Order of two Bloch levels at T in an orthorhombic lattice with space group Pnnn

A particle in the infinite continuum has H = −∇² + V, with

V = −C₁ − 0.6 C₂ + C₃
C₁ = sin x sin z
C₂ = cos x cos y cos z
C₃ = sin x sin y cos 2z

The coordinates are the phases bᵢ·r of the cell's reciprocal basis, so ∇² = ∂x² + 1.5∂y² + 0.5∂z², with energies in units of ħ²b₁²/2m. Reciprocal vectors G = (h, j, l) have integer entries, and |G|² = h² + 1.5j² + 0.5l².

At Bloch vector k = (0, 1/2, 1/2), sector A is even under (x, y, z) → (−x, −y, −z), and odd under (−x, y + π, z + π). Sector B is even under (−x + π, y, −z + π) and (−x + π, −y + π, z). Bound their lowest levels, E_A and E_B, and Δ = E_B − E_A.

Bounds are rounded outwards (lower ones down, upper ones up), and each term in a sum's upper bound is rounded up. Percentages, and bounds on Δ for this V, come from the printed numbers.

Term by term V ≥ −(1×1 + 0.6×1 + 1×1) = −2.6, and subdividing the cell proves V ≥ v = −2.01.

Sector A has symmetrized waves of kinetic energy 0.5, 1.5, 1.5, …, of which ten are needed.

function | kinetic energy t | mean square
f₁ = cos(y/2 + z/2) | 0.5 | 1/2
f₂ = cos x cos(y/2 + z/2) | 1.5 | 1/4
f₃ = sin x sin(y/2 − z/2) | 1.5 | 1/4
f₄ = sin x sin(y/2 + 3z/2) | 2.5 | 1/4
f₅ = cos x cos(y/2 − 3z/2) | 2.5 | 1/4
f₆ = cos x cos(3y/2 − z/2) | 4.5 | 1/4
f₇ = sin x sin(y/2 − 5z/2) | 4.5 | 1/4
f₈ = cos x cos(3y/2 + 3z/2) | 5.5 | 1/4
f₉ = sin x sin(3y/2 − 3z/2) | 5.5 | 1/4
f₁₀ = sin x sin(3y/2 + 5z/2) | 7.5 | 1/4

C₁f₁ = −(1/2) f₃ + (1/2) f₄
C₂f₁ = (1/4) f₂ + (1/4) f₅ + (1/4) f₆ + (1/4) f₈
C₃f₁ = (1/4) f₄ + (1/4) f₇ + (1/4) f₉ + (1/4) f₁₀
Vf₁ = −0.15 f₂ + 0.5 f₃ − 0.25 f₄ − 0.15 f₅ − 0.15 f₆ + 0.25 f₇ − 0.15 f₈ + 0.25 f₉ + 0.25 f₁₀

So f₁ has energy θ = 0.5, and squared couplings (after normalization) w₂ = 0.15²/2 = 0.01125, w₃ = 0.5²/2 = 0.125, w₄ = 0.25²/2 = 0.03125, w₅ = 0.15²/2 = 0.01125, w₆ = 0.15²/2 = 0.01125, w₇ = 0.25²/2 = 0.03125, w₈ = 0.15²/2 = 0.01125, w₉ = 0.25²/2 = 0.03125 and w₁₀ = 0.25²/2 = 0.03125. W = V − v is nonnegative with mean 2.01 in f₁, so Cauchy–Schwarz gives W ≥ |Wf₁⟩⟨Wf₁|/⟨f₁, Wf₁⟩ (Aronszajn). This rank-one term lifts the lowest level of −∇² + v from −1.51 to at least E, for any E between that and the next level, −0.51, at which Σ w/(t + v − E) ≤ 2.01²/(E + 1.51) − 2.01. At E = −0.58 the left side is 0.13625/0.07 + 0.0425/1.07 + 0.0425/3.07 + 0.0425/4.07 + 0.03125/6.07 ≤ 1.947 + 0.040 + 0.014 + 0.011 + 0.006 = 2.018 and the right is at least 2.334, so E_A ≥ −0.58. V averages 0 in f₃, so f₁ + u f₃ has energy (0.5 + 0.5 u + 0.75 u²)/(1 + 0.5 u²), and u = −0.45 gives E_A ≤ 0.39.

Sector B starts at t = 0.5, 1.5, 1.5, …, of which ten are needed.

function | t | mean square
g₁ = sin(y/2 + z/2) + cos(y/2 − z/2) | 0.5 | 1
g₂ = sin x sin(y/2 + z/2) + sin x cos(y/2 − z/2) | 1.5 | 1/2
g₃ = cos x sin(y/2 + z/2) − cos x cos(y/2 − z/2) | 1.5 | 1/2
g₄ = cos x cos(y/2 + 3z/2) − cos x sin(y/2 − 3z/2) | 2.5 | 1/2
g₅ = sin x cos(y/2 + 3z/2) + sin x sin(y/2 − 3z/2) | 2.5 | 1/2
g₆ = cos x cos(3y/2 + z/2) + cos x sin(3y/2 − z/2) | 4.5 | 1/2
g₇ = sin x sin(y/2 + 5z/2) + sin x cos(y/2 − 5z/2) | 4.5 | 1/2
g₈ = sin x sin(3y/2 + 3z/2) − sin x cos(3y/2 − 3z/2) | 5.5 | 1/2
g₉ = cos x sin(3y/2 + 3z/2) + cos x cos(3y/2 − 3z/2) | 5.5 | 1/2
g₁₀ = sin x cos(3y/2 + 5z/2) − sin x sin(3y/2 − 5z/2) | 7.5 | 1/2

C₁g₁ = (1/2) g₂ − (1/2) g₅
C₂g₁ = −(1/4) g₃ + (1/4) g₄ + (1/4) g₆ + (1/4) g₉
C₃g₁ = (1/4) g₅ + (1/4) g₇ + (1/4) g₈ − (1/4) g₁₀
Vg₁ = −0.5 g₂ + 0.15 g₃ − 0.15 g₄ + 0.75 g₅ − 0.15 g₆ + 0.25 g₇ + 0.25 g₈ − 0.15 g₉ − 0.25 g₁₀

Here θ = 0.5, and w₂ = 0.5²/2 = 0.125, w₃ = 0.15²/2 = 0.01125, w₄ = 0.15²/2 = 0.01125, w₅ = 0.75²/2 = 0.28125, w₆ = 0.15²/2 = 0.01125, w₇ = 0.25²/2 = 0.03125, w₈ = 0.25²/2 = 0.03125, w₉ = 0.15²/2 = 0.01125 and w₁₀ = 0.25²/2 = 0.03125. Now W has mean 2.01, and E = −0.58 lies between −1.51 and −0.51. The sum is 0.13625/0.07 + 0.2925/1.07 + 0.0425/3.07 + 0.0425/4.07 + 0.03125/6.07 ≤ 1.947 + 0.274 + 0.014 + 0.011 + 0.006 = 2.252, against 2.01²/0.93 − 2.01 ≥ 2.334, so E_B ≥ −0.58. V averages 0 in g₅, so g₁ + u g₅ has energy (0.5 + 0.75 u + 1.25 u²)/(1 + 0.5 u²), and u = −0.35 gives E_B ≤ 0.37.

So far −0.97 ≤ Δ ≤ 0.95, which leaves the order open. Now let P project on a sector's n functions of least kinetic energy, listed above or not. Ritz's upper bound ignores the rest. Schur's lower bound keeps the couplings to them, but lowers V to −2.01 among them. Aronszajn's lowers W = V + 2.01 ≥ 0 to WP(PWP)⁻¹PW, and also bounds the second level, which Temple's inequality needs.

sector | n | Ritz (upper) | Schur | Aronszajn | Temple | (upper − best lower)/splitting | time
A | 1 | 0.50 | −0.64 | −0.58 | no bound | 794% | 4 ms
A | 4 | 0.38 | 0.20 | 0.21 | −1.04 | 125% | 5 ms
A | 15 | 0.349 | 0.327 | 0.327 | 0.255 | 16% | 16 ms
A | 35 | 0.33455 | 0.33411 | 0.33411 | 0.33038 | 0.32% | 13 ms
A | 77 | 0.3341967 | 0.3341868 | 0.3341868 | 0.3340233 | 0.0073% | 19 ms
A | 170 | 0.33418788 | 0.33418784 | 0.33418784 | 0.33418690 | 2.9×10⁻⁵% | 67 ms
B | 1 | 0.50 | −0.67 | −0.58 | no bound | 794% | 4 ms
B | 4 | 0.36 | −0.12 | −0.06 | −2.71 | 309% | 4 ms
B | 15 | 0.219 | 0.189 | 0.191 | 0.058 | 21% | 6 ms
B | 35 | 0.1991 | 0.1980 | 0.1980 | 0.1865 | 0.81% | 10 ms
B | 77 | 0.198203 | 0.198186 | 0.198186 | 0.197846 | 0.012% | 22 ms
B | 170 | 0.19818769 | 0.19818760 | 0.19818760 | 0.19818486 | 6.6×10⁻⁵% | 80 ms

Hence −0.13600028 ≤ Δ ≤ −0.13600015, and B is lower. Among all the levels at this k (uncertified), E_A is shared by bands 3 and 4 and E_B is shared by bands 1 and 2.

First-order perturbation theory gives Δ = 0, missing the splitting. Second order gives 0.5 − 0.13625/1 − 0.0425/2 − 0.0425/4 − 0.0425/5 − 0.03125/7 ≈ 0.31891 for A, which is provably too low, by about 11% of |Δ|. For B it gives 0.5 − 0.13625/1 − 0.2925/2 − 0.0425/4 − 0.0425/5 − 0.03125/7 ≈ 0.19391, which is provably too low, by about 3.1% of |Δ|.

By Hellmann–Feynman, ⟨C⟩ is a level's slope in that term's amplitude. Every term has mean 0 in f₁ and g₁. The means in the converged states are uncertified, and the last column is proved.

term | mean in state A | in state B | Δ without the term
C₁ | 0.26 | 0.42 | [−0.000001, 0.000001]
C₂ | 0.06 | 0.04 | [−0.142, −0.141]
C₃ | −0.01 | −0.15 | [−0.000001, 0.000001]